Stability against breakup of charges (+1, −1, −1, −2, +2) of masses (10, 10, 10, 1.5, 1) in a plane

Five point charges move in a continuous plane, with H = Σ pᵢ²/2mᵢ + Σᵢ<ⱼ qᵢqⱼ/rᵢⱼ and ħ = 1. Particles 1 to 5 have charges +1, −1, −1, −2, +2 and masses 10, 10, 10, 1.5, 1. E is the bottom of the spectrum, at zero total momentum, with identical particles symmetric in space. Labels such as 12 name groups of particles. Is there a bound state, and by how much?

All bounds are rounded outwards (lower ones down, upper ones up). Percentages come from the printed numbers and, except the first trial function's, are rounded down.

By the HVZ theorem the continuum starts at the lowest breakup into two fragments. A trial energy proves binding only against lower bounds on those. A fragment with no attraction counts as 0, and a pair with attraction −g/r and ν = 1/mᵢ + 1/mⱼ has −2g²/ν. Triples are bounded below by a verified local energy (Barta) or by their pairs, and quadruples by a splitting into triples. Upper bounds come from Gaussians or from their own breakups. Rounded outwards:
12, 13: g = 1, ν = 0.2, energy −10
14: g = 2, ν = 23/30, energy [−10.435, −10.434]
25, 35: g = 2, ν = 1.1, energy [−7.273, −7.272]
45: g = 4, ν = 5/3, energy −19.2
123: [−11.305, −11.215], at least 12% below its pair 12
124, 134: [−10.479, −10.434], not shown to be below its pair 14
125, 135: [−10.021, −10.000], not shown to be below its pair 12
145: [−20.451, −20.301], at least 5.7% below its pair 45
235: [−12.390, −12.327], at least 69% below its pair 25
245, 345: [−19.685, −19.466], at least 1.3% below its pair 45
1234: [−15.297, −11.215]
1235: [−23.275, −18.942]
1245, 1345: [−34.240, −29.338]
2345: [−21.040, −19.466]

The breakups, up to symmetry, are:
fragments | their charges | energy
123 + 45 | −1, 0 | [−30.505, −30.415]
245 + 13 | −1, 0 | [−29.685, −29.466]
1245 + 3 | 0, −1 | [−34.240, −29.338]
235 + 14 | 0, −1 | [−22.825, −22.761]
145 + 23 | +1, −2 | [−20.451, −20.301]
2345 + 1 | −2, +1 | [−21.040, −19.466]
1235 + 4 | +1, −2 | [−23.275, −18.942]
124 + 35 | −2, +1 | [−17.752, −17.706]
1234 + 5 | −3, +2 | [−15.297, −11.215]
125 + 34 | +2, −3 | [−10.021, −10.000]
234 + 15 | −4, +3 | 0
The threshold is in [−34.240, −30.415].

A first trial function is exp(−Σ aᵢⱼrᵢⱼ²), with a₁₂ = a₁₃ = 16, a₁₄ = 0.072, a₂₅ = a₃₅ = 0.035, a₄₅ = 9.0 and the rest zero. Its kinetic energy is Σaν ≈ (2 × 16 × 0.2 + 0.072 × 23/30 + 2 × 0.035 × 1.1 + 9.0 × 5/3) ≈ 21.5. Each ⟨1/r⟩ is √(2π/Ω), where Ω is the pair's resistance in a network of conductances aᵢⱼ: Ω₁₂ = Ω₁₃ = 0.06240, Ω₁₄ = 7.077, Ω₁₅ = 7.078, Ω₂₃ = 0.1247, Ω₂₄ = Ω₃₄ = 7.108, Ω₂₅ = Ω₃₅ = 7.110, Ω₄₅ = 0.1107. The potential energy is −2 × 10.03 − 2 × 0.9422 + 2 × 0.9422 + 7.098 + 4 × 0.9402 − 4 × 0.9401 − 4 × 7.534 ≈ −43.1. The total, about −21.6, is 37% short of −34.240.

Sums of such Gaussians, symmetrized and with every aᵢⱼ locally optimized as a random search adds terms, under a growing cap on their widths, give in ball arithmetic the upper bounds U. Margins are relative, and rounded down.
Gaussians | U | margin below −34.240 | below −30.415 (no proof) | seconds
1 | −23.6 | −31.1% | −22.5% | 0.05
4 | −29.1 | −15.1% | −4.33% | 0.3
12 | −30.2 | −11.8% | −0.707% | 1
35 | −31.129 | −9.09% | 2.34% | 2.2
100 | −31.354 | −8.43% | 3.08% | 5.8
300 | −31.400 | −8.30% | 3.23% | 28

The best U is 0.99 below the fragments' own upper bound, but two upper bounds prove nothing. Binding stays unproved until 1245 + 3 can be shown to lie above −31.400. A separate splitting of H into triples gives E ≥ −43.85, so the binding energy is at most 13.5.

In the last trial state (⟨1/r⟩ is rounded so as to raise the energy, and ⟨r⟩ is uncertified):
pairs | qᵢqⱼ | ⟨1/r⟩ | ⟨r⟩ | ⟨r⟩ of the pair alone
12, 13 | −1 | 13.568 | 0.171 | 0.100
14 | −2 | 4.7387 | 0.415 | 0.192
15 | +2 | 4.3120 | 0.403 | –
23 | +1 | 5.9898 | 0.254 | –
24, 34 | +2 | 3.6875 | 0.436 | –
25, 35 | −2 | 4.9335 | 0.403 | 0.275
45 | −4 | 8.9544 | 0.227 | 0.208